Casimir bounds for Ni₄Cr₃ as a 7-site fragment of the face-centred cubic lattice

Sites 1, 2, 3, 7 are Ni²⁺ (s = 1); sites 4, 5, 6 are Cr³⁺ (s = 3/2). H = Σ J Sᵢ·Sⱼ over 10 bonds (model values, cm⁻¹):
J = 16 on 4–5, 4–6
J = 12 on 1–2, 1–3, 2–7, 3–7
J = −4 on 1–4, 2–4, 3–4, 4–7
Bound E₀, the lowest of its 5184 energies, by splitting H into solvable pieces.

Bounds are rounded outwards (lower ones down, upper ones up). Gaps come from the printed bounds.

If H is a sum of pieces, E₀ is at least the sum of their lowest eigenvalues. S(A) sums the spins on the sites A, so S(A)² = Σ s(s+1) + 2Σ Sᵢ·Sⱼ. Two such spins of sizes a and b, coupled to c (written a ⊗ b → c), have S(A)·S(B) = [c(c+1) − a(a+1) − b(b+1)]/2. Images are under the 16 symmetries generated by (5 6), (2 3) and (1 2)(3 7).

Minimizing each bond, E₀ ≥ −4×12×1×(1 + 1) − 4×4×1×(3/2) − 2×16×(3/2)×(3/2 + 1) = −240. That would need S₄·S(5,6) = −2×3.75 = −7.5, below its minimum −6.

A star is a site with some of its neighbours. A linear program shares the couplings among stars:
  6 S₁·S(2,3) ≥ −6×1×(2 + 1) = −18; likewise S₂·S(1,7), S₃·S(1,7) and S₇·S(2,3)
  16 S₄·S(5,6) ≥ −16×(3/2)×(3 + 1) = −96
  −4 S₁·S₄ ≥ −4×1×(3/2) = −6; likewise S₂·S₄, S₃·S₄ and S₄·S₇
Pairs in several pieces get their full J: 2×6 = 12 on 1–2 (and pairs equivalent by symmetry). So E₀ ≥ −4×18 − 96 − 4×6 = −192. Triangles such as S(1,2,4)² gain nothing. Bicliques such as S(1,7)·S(2,3,4) gain nothing.

S(A)², S(B)² and S(A)·S(B) commute, so mixed pieces are solvable too, bonded or not:
  −4 S₄·S(1,2,3,7) + 4 S(1,2,3,7)² is least at 3/2 ⊗ 0 → 3/2: −4×0 + 4×0 = 0
  2 S₁·S(2,3) − 2 S(2,3)² is least at 1 ⊗ 2 → 1: 2×(−3) − 2×6 = −18 [4 images]
  16 S₄·S(5,6) ≥ −16×(3/2)×(3 + 1) = −96
Pairs in several pieces get their full J: 8 + 2×2 = 12 on 1–2; 8 − 2×4 = 0 on 1–7 (and pairs equivalent by symmetry). So E₀ ≥ −4×18 − 96 = −168.

Any state's mean energy bounds E₀ from above. A collinear state with 2, 3, 4 down frustrates 1–4, 4–7 and gives −2×36 − 4×12 − 2×6 + 2×6 = −120. In a coupled state Sᵢ acts as gᵢS(A) (projection theorem), with g = 1 at first. Joining A to B adds the energy K times the product S(A)·S(B), where K = Σ J gᵢgⱼ over the bonds between them:
  Align S(1,7) to 2: g = 1/2.
  Align S(2,3) to 2: g = 1/2.
  Align S(5,6) to 3: g = 1/2.
  S₄ with S(5,6), 3/2 ⊗ 3 → 3/2: product (3.75 − 3.75 − 12)/2 = −6, K = 2×16×(1/2) = 16, energy −96.
  S(1,7) with S(2,3), 2 ⊗ 2 → 0: product (0 − 6 − 6)/2 = −6, K = 4×12×(1/2)×(1/2) = 12, energy −72.
So E₀ ≤ −96 − 72 = −168, with S = 3/2 carried by S(4,5,6).

method | certified E₀ | relative gap to −168.00
10 bonds | ≥ −240.00 | 43%
+ 73 stars | ≥ −192.00 | 14%
+ 4 triangles | ≥ −192.00 | 14%
+ 7 bicliques | ≥ −192.00 | 14%
6 pieces as above | ≥ −168.00 | 0
SDP, ⟨O†O⟩ ≥ 0 for O linear in the spins (6 moments, <0.1 s) | ≥ −218.51 | 30%
SDP, O quadratic (45 moments, <0.1 s) | ≥ −168.0001 | <0.001%
collinear | ≤ −120.00 | 29%
coupled | ≤ −168.00 | 0

The bounds meet: E₀ = −168 cm⁻¹ exactly, and the coupled state minimizes every piece of the last split at once.